Ground-state bootstrap of coupled anharmonic modes

On the whole of ℝ², with ħ = 1, H = ½(p_x² + p_y²) + V and
  V = 2x² + y² + y⁴ + 2x²y².
Bound the ground energy E₀ on both sides.

Bounds, including derived ones, are rounded outwards (lower ones down, upper ones up). Widths, growth factors and percentages come from the printed numbers, and keep two significant digits.

The ground state is invariant under y → −y and x → −x. The partial derivatives of V are
  V_x = 4xy² + 4x
  V_y = 4x²y + 4y³ + 2y
Stationarity, ⟨[H, O]⟩ = 0, gives
  O = xp_x: ⟨p_x²⟩ = 4⟨x²y²⟩ + 4⟨x²⟩
  O = yp_y: ⟨p_y²⟩ = 4⟨x²y²⟩ + 4⟨y⁴⟩ + 2⟨y²⟩
So E₀ = ⟨ε⟩, with ε = 6x²y² + 3y⁴ + 4x² + 2y².

Every state has ⟨O†O⟩ ≥ 0, and the ground state also has ⟨O†[H, O]⟩ ≥ 0, as O cannot lower its energy. For O = ∂_x + W, with a polynomial W, these are ⟨P⟩ ≥ 0 and ⟨N⟩ ≥ 0, where
  P = xV_x + W² − W_x, N = ½V_xx − 2WV_x + 0.5|∇W|², and likewise in the other variables.

From below:
  O = ∂_x + 2x: P₁ = 4x²y² + 8x² − 2
  O = ∂_y + 1.8y: P₂ = 4x²y² + 4y⁴ + 5.24y² − 1.8
  ε − 0.5P₁ − 0.5P₂ = 2x²y² + y⁴ − 0.62y² + 1.9
This equals 1.795 + 2x²y² + vᵀGv, where the positive pivots of G's Gaussian elimination show that it is a sum of squares:
  v = (y², 1), G = [1, −0.31; −0.31, 0.105], pivots ≈ 1.0, 0.0089
Hence E₀ ≥ 1.795.

From above:
  O = ∂_x + 2.4x: N₃ = −19.2x²y² − 19.2x² + 2y² + 4.88
  O = ∂_y + 2.8y: N₄ = −22.4x²y² − 22.4y⁴ + 2x² − 5.2y² + 4.92
  −ε − 0.231N₃ − 0.212N₄ = 3.184x²y² + 1.7488y⁴ + 0.0112x² − 1.3596y² − 2.17032
This equals −2.45 + 0.0112x² + 3.184x²y² + vᵀGv:
  v = (y², 1), G = [1.7488, −0.6798; −0.6798, 0.27968], pivots ≈ 1.7, 0.015
Hence E₀ ≤ 2.45.

From below:
  O = ∂_x + 2.06x + 0.591xy²: P₅ = 0.349281x²y⁴ + 6.43492x²y² + 8.2436x² − 0.591y² − 2.06
  O = ∂_x + 2.05x + 0.021x³ + 0.587xy²: N₆ = −0.168x⁴y² − 4.696x²y⁴ − 0.1660155x⁴ − 20.369881x²y² + 0.1722845y⁴ − 16.27085x² + 3.20335y² + 4.10125
  O = ∂_y + 1.79y + 0.588x²y + 0.561y³: P₇ = 0.345744x⁴y² + 0.659736x²y⁴ + 0.314721y⁶ + 6.10504x²y² + 6.00838y⁴ − 0.588x² + 3.5211y² − 1.79
  O = ∂_y + 1.79y + 0.592x²y + 0.558y³: N₈ = −4.736x⁴y² − 9.2x²y⁴ − 4.464y⁶ + 0.175232x⁴ − 14.996064x²y² − 15.150862y⁴ + 3.05968x² + 1.83646y² + 2.60205
  ε − 0.604P₅ − 0.0464N₆ − 0.605P₇ − 0.0429N₈ = 0.00179448x⁴y² + 0.002468396x²y⁴ + 0.001099395y⁶ + 0.0001856664x⁴ + 0.008252744x²y² + 0.006908079y⁴ + 0.000312768x² − 0.000721074y² + 2.025264055
This equals 2.024 + 0.009x²y² + Σ vᵀGv:
  v = (y², x², 1), G = [0.006908079, −0.000373628, −0.000360537; −0.000373628, 0.0001856664, 0.000156384; −0.000360537, 0.000156384, 0.001264055], pivots ≈ 0.0069, 1.7×10⁻⁴, 0.0011
  v = (y³, x²y), G = [0.001099395, 0.001234198; 0.001234198, 0.00179448], pivots ≈ 0.0011, 4.1×10⁻⁴
Hence E₀ ≥ 2.024.

Give weight 1 to x and y and weight 2 to each momentum. Both conditions, for all O up to a total weight, and stationarity, for products of two such O, form a semidefinite program in the moments. Its least and greatest ⟨H⟩ bound E₀, and its duals are checked exactly. The width between the bounds is relative to the zero-point energy, E₀ − min V ≈ 2.03.

constraints | free moments | lower | upper | width | seconds
⟨V⟩ with position moments only | 5 | 0 | none | — | 0.06
weight 2, without ⟨O†[H, O]⟩ ≥ 0 | 5 | 1.80 | none | — | 0.07
weight 2 (8 operators) | 5 | 1.80 | 2.44 | 0.32 | 0.1
weight 3 (16 operators) | 10 | 2.02882 | 2.041 | 0.0060 | 0.2
weight 4 (30 operators) | 16 | 2.0296421 | 2.029717 | 3.7×10⁻⁵ | 0.2
weight 5 (50 operators) | 25 | 2.02964458 | 2.02964463 | 2.5×10⁻⁸ | 0.5

Trial states give E₀ ≤ 2.0331 (Hartree product) and E₀ ≤ 2.02964459 (44 oscillator states a variable). The bootstrap's upper bound passes the first at weight 4.

With constraints left out at weight 4, each bound's distance from the opposite end of the best interval, [2.02964458, 2.02964459], grows by the factor in brackets:

restriction | lower | upper
no product of two momenta | 2.029625 (×7.9) | 2.029737 (×1.3)
⟨O†O⟩ only without momenta | 1.89 (×56000) | 2.044 (×200)
⟨O†O⟩ only to weight 3 | 2.02909 (×220) | 2.0318 (×30)
no O of weight 4 acts on x | 2.02950 (×58) | 2.0337 (×56)
no O of weight 4 acts on y | 2.02903 (×250) | 2.041 (×160)

The same constraints bound other means. The further columns are uncertified.

mean of | certified at weight 4 | a loose optimum at weight 2, without ⟨O†[H, O]⟩ ≥ 0 | Hartree product state
x² | [0.22818, 0.22820] | 0.25 | 0.23
y² | [0.21763, 0.21771] | 0.28 | 0.22
x²y² | [0.04641, 0.04644] | 0 within 10⁻⁴ | 0.049
x⁴ | [0.15677, 0.15680] | not fixed | 0.15
p_x² | [1.09844, 1.09848] | 1.00 | 1.10

O = x − 0.07xy² has zero mean, ⟨O[H, O]⟩ ≤ 0.4856 and ⟨O²⟩ ≥ 0.2218, so E₁ − E₀ ≤ 2.190 (diagonalization gives 2.189). A Gaussian with variances 0.23 and 0.21 gives E₀ ≤ 2.03762, above the best upper bound by 0.39% of the zero-point energy. The harmonic approximation min V + ½Σω, with min V ≈ 0 and ω ≈ 1.41, 2, gives 1.705, which is provably too low.